A Schur complement for the Bose–Hubbard model on the complete bipartite graph of 3 + 3 sites

The bonds ⟨ij⟩ are 1–4, 1–5, 1–6, 2–4, 2–5, 2–6, 3–4, 3–5, 3–6. N bosons have H = −Σ t(bᵢ†bⱼ + bⱼ†bᵢ) + Σ U nᵢ(nᵢ − 1)/2. Enclose the lowest eigenvalue E₀ for
  (a) N = 3; t = 2; U = 3
  (b) N = 3; t = 3; U = 20

Bounds, including intermediate ones, are rounded outwards (lower ones down, upper ones up). Percentages come from the rounded numbers as printed.

(a) Use the symmetric wavefunction ψ of the N positions, labelled by the sites' occupations. A hop from a site with n bosons then carries a factor n. No off-diagonal element is positive, so by Perron–Frobenius some ground state is nonnegative and has every symmetry. Up to the site permutations (1 4 2 5 3 6) and (1 2), the amplitudes (with their weights) are ψ₁ on 300000 (6), ψ₂ on 210000 (36), ψ₃ on 200100 (54), ψ₄ on 111000 (12), ψ₅ on 110100 (108). The weight w counts the configurations that share an amplitude, times N!/Π nᵢ!. H is symmetric for the squared norm Σ wψ², and ⟨H⟩ = Σ wψ(Hψ)/Σ wψ². On the amplitudes, H acts as
  (Hψ)₁ = 9ψ₁ − 18ψ₃
  (Hψ)₂ = 3ψ₂ − 6ψ₃ − 12ψ₅
  (Hψ)₃ = −2ψ₁ − 4ψ₂ − ψ₃ − 8ψ₅
  (Hψ)₄ = −18ψ₅
  (Hψ)₅ = −4ψ₂ − 4ψ₃ − 2ψ₄ − 8ψ₅

Single out ψ₅, which has the lowest diagonal entry. Call its index a, and write Hₐₖ for the coefficient of ψₖ in (Hψ)ₐ. The block Q of the other amplitudes has no positive off-diagonal element. So for any positive vector u, it exceeds the diagonal matrix of the ratios dₖ = (Qu)ₖ/uₖ by a sum of squares. Eliminating those amplitudes then proves H ≥ E, if E is below every dₖ and Σₖ HₐₖHₖₐ/(dₖ − E) ≤ Hₐₐ − E. With u = (1, …, 1) the ratios are −9, −3, −7, 0, and E = −16.86 passes:
  48/(−3 + 16.86) + 32/(−7 + 16.86) + 36/(0 + 16.86) ≤ 8.8439 ≤ −8 + 16.86 = 8.86.

With u = (6, 9, 8, 11) the ratios are −15, −7/3, −7, 0, and E = −16.76 passes:
  48/(−7/3 + 16.76) + 32/(−7 + 16.76) + 36/(0 + 16.76) ≤ 8.7539 ≤ −8 + 16.76 = 8.76.

For an upper bound, ψ = (5, 8, 7, 10, 9) has Hψ = (−81, −126, −121, −162, −152) and ⟨H⟩ = (−2430 − 36288 − 45738 − 19440 − 147744)/(150 + 2304 + 2646 + 1200 + 8748) = −3495/209 ≤ −16.7224. Second-order perturbation theory, Hₐₐ − Σₖ HₐₖHₖₐ/(Hₖₖ − Hₐₐ), gives −8 − 48/11 − 32/7 − 9/2 ≈ −21.435, provably too low.

Hence −16.76 ≤ E₀ ≤ −16.7224, a gap of 0.22% of the trial energy's depth below the best unsymmetrized configuration (at 0). Numerically (uncertified) E₀ ≈ −16.7326, so the lower bound has 73% of the slack.

(b) Now
  (Hψ)₁ = 60ψ₁ − 27ψ₃
  (Hψ)₂ = 20ψ₂ − 9ψ₃ − 18ψ₅
  (Hψ)₃ = −3ψ₁ − 6ψ₂ + 14ψ₃ − 12ψ₅
  (Hψ)₄ = −27ψ₅
  (Hψ)₅ = −6ψ₂ − 6ψ₃ − 3ψ₄ − 12ψ₅

Single out ψ₅. With u = (1, …, 1) the ratios are 33, 11, 5, 0, and E = −21.73 passes:
  108/(11 + 21.73) + 72/(5 + 21.73) + 81/(0 + 21.73) ≤ 9.7209 ≤ −12 + 21.73 = 9.73.

With u = (2, 5, 4, 12) the ratios are 6, 64/5, 5, 0, and E = −21.6 passes:
  108/(64/5 + 21.6) + 72/(5 + 21.6) + 81/(0 + 21.6) ≤ 9.5964 ≤ −12 + 21.6 = 9.6.

For an upper bound, ψ = (1, 5, 4, 11, 9) has Hψ = (−48, −98, −85, −243, −195) and ⟨H⟩ = (−288 − 17640 − 18360 − 32076 − 189540)/(6 + 900 + 864 + 1452 + 8748) ≤ −21.5458. Second-order perturbation theory gives −12 − 27/8 − 36/13 − 27/4 ≈ −24.894, provably too low.

Hence −21.6 ≤ E₀ ≤ −21.5458, a gap of 0.25% of the trial energy's depth below the best unsymmetrized configuration (at 0). Numerically E₀ ≈ −21.5591, so the lower bound has 75% of the slack.